Stark shift of iodocyclobutane at 15 kV/cm

Treat iodocyclobutane (SMILES IC1CCC1), in one puckered conformation, as a rigid rotor with principal axes a, b and c, ignoring nuclear spin and any torsion or inversion (whose tunnelling can average away a component of a real dipole). Its calculated dipole (B3LYP/def2-SVPD) is 2.23 D along the a axis and 0.53 D along the c axis. With no angular momentum about the field, a state is a function of the field's direction n = (x, y, z) in the frame (a, b, c). In GHz, with its rounded rotational constants, a coupling of 0.5034 per D·kV/cm and L = −i n×∇ on the unit sphere,

H = 8.016 L_x² + 1.337 L_y² + 1.276 L_z² − 16.8x − 4z.

Bound its lowest eigenvalue E, and how well 15 kV/cm orients the dipole. All claims are about this model, not about experiment.

Bounds, including derived ones and any figure marked "at least", are rounded outwards (lower ones down, upper ones up), and the field term's minimum is rounded down. Gaps and percentages come from the printed bounds.

The field term alone gives E ≥ −17.2697. To use the kinetic energy, take Barta's bound E ≥ min Hψ/ψ with ψ = exp(k·n). The linear part of this local energy is (2.613k_x − 16.8)x + (9.353k_z − 4)z, when k_y = 0, and the rest is −8.016(n×k)_x² − 1.337(n×k)_y² − 1.276(n×k)_z². Cancelling the linear part, with k ≈ (6.43, 0, 0.428), proves E ≥ −55.6, worse than before. The better choice k = (2.2, 0, 0.28) has

Hψ/ψ ≈ −11.0514x − 1.3812z − 0.1048x² + 1.6472xz − 6.8043y² − 6.4711z².

Add 6.805(x² + y² + z² − 1), which is zero, and complete the squares:

6.7(x + 0.1229z − 0.8247)² + 0.0007056y² + 0.2327(z − 0.0488)² − 11.3627.

Done in exact fractions, this gives E ≥ −11.363.

From above, k = (2.5, 0, 0.3) has |⟨n⟩| = coth 2|k| − 1/(2|k|) = 0.8015091, with |k| = 2.517936, and energy (0.8015091/2.517936)(1.3065·2.5² + 4.6765·0.3² − 16.8·2.5 − 4·0.3). Hence E ≤ −11.018.

For a convergent ladder, keep the spherical harmonics up to J, and within the rest replace the field term by its minimum, about −17.2697. That lowers H and leaves only shell J + 1 coupled; higher shells lie above 1.276(J + 2)(J + 3) − 17.2697. At J = 0 the coupled levels solve E = −16.8²/[3(−14.66 − E)] − 4²/[3(−7.92 − E)], the rest of shell 1 lies at −7.98, and the bound is the least of all these.

J | lower | Ritz (upper) | gap/|E| | time
0 | −20 | 0 | 181% | 5 ms
1 | −15.7 | −8.6 | 64% | 5 ms
2 | −11.8 | −10.6 | 11% | 5 ms
3 | −11.065 | −11.006 | 0.53% | 5 ms
4 | −11.0380 | −11.0359 | 0.019% | 7 ms
5 | −11.037290 | −11.037251 | 0.00035% | 9 ms
6 | −11.037280 | −11.037279 | 9.1×10⁻⁶% | 10 ms

So the exponentials miss E by 3.0% from below and 0.17% from above, and the ladder passes them at J = 3 and J = 4. Second-order perturbation theory, −(16.8²/2.613 + 4²/9.353)/3 = −36.6, is too low by at least 25. Harmonic libration about the field, with quanta 6.796 and 7.521, gives half their sum less 17.2697, or −10.11, too high by at least 0.92. Taken alone, the dipole along a gives [−10.847, −10.846] and the dipole along c gives [−0.55070, −0.55069]; their sum is too low by at least 0.35.

E is concave in the field, and its slope against the relative field is −√(16.8² + 4²)⟨cos⟩, for the angle between dipole and field. At 14.85 and 15.15 kV/cm it is at least −10.90001 and −11.17473, against at most −11.03727 midway. So (−10.90001 + 11.03727)/0.01 ≤ √(16.8² + 4²)⟨cos⟩ ≤ (−11.03727 + 11.17473)/0.01, and for iodocyclobutane ⟨cos⟩ lies in [0.7948, 0.7960]. The last Ritz state has ⟨n⟩ = (0.795, 0, 0.095), uncertified, for a dipole along (0.973, 0, 0.232). The next eigenvalue of this H, 2.613 above E without a field, lies in [−0.027526, −0.027488] by the last row's matrices, which is 11.0097 to 11.0098 above it.

Gaps and ratios use the printed bounds unless stated. Intermediate decimals and uncertified values are each rounded from full precision. The comparisons with E use the table's best bounds, which are tighter than the worked exponentials'.